A Schur complement for the Bose–Hubbard model on a graph of eight sites and twelve bonds

The bonds ⟨ij⟩ are 1–2, 1–3, 1–4, 2–5, 2–6, 3–7, 3–8, 4–7, 4–8, 5–6, 5–8, 6–7. N bosons have H = −Σ t(bᵢ†bⱼ + bⱼ†bᵢ) + Σ U nᵢ(nᵢ − 1)/2. Enclose the lowest eigenvalue E₀ for
  (a) N = 2; t = 3; U = 8
  (b) N = 2; t = 1; U = 12
  (c) N = 2; t = 1; U = 4

Bounds, including intermediate ones, are rounded outwards (lower ones down, upper ones up). Percentages come from the rounded numbers as printed.

(a) Use the symmetric wavefunction ψ of the N positions, labelled by the sites' occupations. A hop from a site with n bosons then carries a factor n. No off-diagonal element is positive, so by Perron–Frobenius some ground state is nonnegative and has every symmetry. Up to the site permutations (1 7 8)(2 6 5), (3 4) and (1 7)(2 6), the amplitudes (with their weights) are ψ₁ on 20000000 (3), ψ₂ on 11000000 (6), ψ₃ on 10100000 (12), ψ₄ on 10001000 (12), ψ₅ on 10000010 (6), ψ₆ on 02000000 (3), ψ₇ on 01100000 (12), ψ₈ on 01001000 (6), ψ₉ on 00200000 (2), ψ₁₀ on 00110000 (2). The weight w counts the configurations that share an amplitude, times N!/Π nᵢ!. H is symmetric for the squared norm Σ wψ², and ⟨H⟩ = Σ wψ(Hψ)/Σ wψ². On the amplitudes, H acts as
  (Hψ)₁ = 8ψ₁ − 6ψ₂ − 12ψ₃
  (Hψ)₂ = −3ψ₁ − 6ψ₄ − 3ψ₆ − 6ψ₇
  (Hψ)₃ = −3ψ₁ − 6ψ₅ − 3ψ₇ − 3ψ₉ − 3ψ₁₀
  (Hψ)₄ = −3ψ₂ − 3ψ₄ − 3ψ₅ − 6ψ₇ − 3ψ₈
  (Hψ)₅ = −12ψ₃ − 6ψ₄
  (Hψ)₆ = −6ψ₂ + 8ψ₆ − 12ψ₈
  (Hψ)₇ = −3ψ₂ − 3ψ₃ − 6ψ₄ − 6ψ₇
  (Hψ)₈ = −6ψ₄ − 6ψ₆ − 6ψ₈
  (Hψ)₉ = −18ψ₃ + 8ψ₉
  (Hψ)₁₀ = −18ψ₃

Single out ψ₇, which has the lowest diagonal entry. Call its index a, and write Hₐₖ for the coefficient of ψₖ in (Hψ)ₐ. The block Q of the other amplitudes has no positive off-diagonal element. So for any positive vector u, it exceeds the diagonal matrix of the ratios dₖ = (Qu)ₖ/uₖ by a sum of squares. Eliminating those amplitudes then proves H ≥ E, if E is below every dₖ and Σₖ HₐₖHₖₐ/(dₖ − E) ≤ Hₐₐ − E. With u = (8, 11, 11, 12, 12, 8, 11, 8, 12) the ratios are −67/4, −120/11, −156/11, −23/2, −17, −67/4, −186/11, −67/4, −33/2, and E = −17.49 passes:
  18/(−120/11 + 17.49) + 9/(−156/11 + 17.49) + 36/(−23/2 + 17.49) ≤ 11.4658 ≤ −6 + 17.49 = 11.49.

For an upper bound, ψ = (5, 7, 7, 8, 8, 5, 8, 7, 5, 7) has Hψ = (−86, −126, −123, −138, −132, −86, −138, −120, −86, −126) and ⟨H⟩ = (−1290 − 5292 − 10332 − 13248 − 6336 − 1290 − 13248 − 5040 − 860 − 1764)/(75 + 294 + 588 + 768 + 384 + 75 + 768 + 294 + 50 + 98) ≤ −17.2952. Ignoring the degeneracy H₇₇ = H₈₈, second-order perturbation theory, Hₐₐ − Σₖ HₐₖHₖₐ/(Hₖₖ − Hₐₐ), gives −6 − 3 − 3/2 − 12 = −22.5, provably too low.

Hence −17.49 ≤ E₀ ≤ −17.2952, a gap of 1.1% of the trial energy's depth below the best unsymmetrized configuration (at 0). Numerically (uncertified) E₀ ≈ −17.3034, so the lower bound has 96% of the slack.

(b) Now
  (Hψ)₁ = 12ψ₁ − 2ψ₂ − 4ψ₃
  (Hψ)₂ = −ψ₁ − 2ψ₄ − ψ₆ − 2ψ₇
  (Hψ)₃ = −ψ₁ − 2ψ₅ − ψ₇ − ψ₉ − ψ₁₀
  (Hψ)₄ = −ψ₂ − ψ₄ − ψ₅ − 2ψ₇ − ψ₈
  (Hψ)₅ = −4ψ₃ − 2ψ₄
  (Hψ)₆ = −2ψ₂ + 12ψ₆ − 4ψ₈
  (Hψ)₇ = −ψ₂ − ψ₃ − 2ψ₄ − 2ψ₇
  (Hψ)₈ = −2ψ₄ − 2ψ₆ − 2ψ₈
  (Hψ)₉ = −6ψ₃ + 12ψ₉
  (Hψ)₁₀ = −6ψ₃

Single out ψ₇. With u = (2, 5, 5, 6, 6, 2, 5, 2, 6) the ratios are −3, −16/5, −22/5, −11/3, −16/3, −3, −26/5, −3, −5, and E = −5.65 passes:
  2/(−16/5 + 5.65) + 1/(−22/5 + 5.65) + 4/(−11/3 + 5.65) ≤ 3.6332 ≤ −2 + 5.65 = 3.65.

For an upper bound, ψ = (3, 9, 8, 11, 10, 3, 11, 8, 3, 9) has Hψ = (−14, −50, −46, −60, −54, −14, −61, −44, −12, −48) and ⟨H⟩ = (−126 − 2700 − 4416 − 7920 − 3240 − 126 − 8052 − 2112 − 72 − 864)/(27 + 486 + 768 + 1452 + 600 + 27 + 1452 + 384 + 18 + 162) = −2469/448 ≤ −5.5111. Ignoring the degeneracy H₇₇ = H₈₈, second-order perturbation theory gives −2 − 1 − 1/2 − 4 = −7.5, provably too low.

Hence −5.65 ≤ E₀ ≤ −5.5111, a gap of 2.5% of the trial energy's depth below the best unsymmetrized configuration (at 0). Numerically E₀ ≈ −5.5135, so the lower bound has 98% of the slack.

(c) Now
  (Hψ)₁ = 4ψ₁ − 2ψ₂ − 4ψ₃
  (Hψ)₂ = −ψ₁ − 2ψ₄ − ψ₆ − 2ψ₇
  (Hψ)₃ = −ψ₁ − 2ψ₅ − ψ₇ − ψ₉ − ψ₁₀
  (Hψ)₄ = −ψ₂ − ψ₄ − ψ₅ − 2ψ₇ − ψ₈
  (Hψ)₅ = −4ψ₃ − 2ψ₄
  (Hψ)₆ = −2ψ₂ + 4ψ₆ − 4ψ₈
  (Hψ)₇ = −ψ₂ − ψ₃ − 2ψ₄ − 2ψ₇
  (Hψ)₈ = −2ψ₄ − 2ψ₆ − 2ψ₈
  (Hψ)₉ = −6ψ₃ + 4ψ₉
  (Hψ)₁₀ = −6ψ₃

Single out ψ₇. With u = (5, 8, 8, 9, 9, 5, 8, 5, 9) the ratios are −28/5, −7/2, −37/8, −34/9, −50/9, −28/5, −11/2, −28/5, −16/3, and E = −5.77 passes:
  2/(−7/2 + 5.77) + 1/(−37/8 + 5.77) + 4/(−34/9 + 5.77) ≤ 3.7623 ≤ −2 + 5.77 = 3.77.

For an upper bound, ψ = (3, 5, 5, 6, 6, 3, 6, 5, 3, 5) has Hψ = (−18, −30, −29, −34, −32, −18, −34, −28, −18, −30) and ⟨H⟩ = (−162 − 900 − 1740 − 2448 − 1152 − 162 − 2448 − 840 − 108 − 300)/(27 + 150 + 300 + 432 + 216 + 27 + 432 + 150 + 18 + 50) = −5130/901 ≤ −5.6936. Ignoring the degeneracy H₇₇ = H₈₈, second-order perturbation theory gives −2 − 1 − 1/2 − 4 = −7.5, provably too low.

Hence −5.77 ≤ E₀ ≤ −5.6936, a gap of 1.3% of the trial energy's depth below the best unsymmetrized configuration (at 0). Numerically E₀ ≈ −5.6995, so the lower bound has 92% of the slack.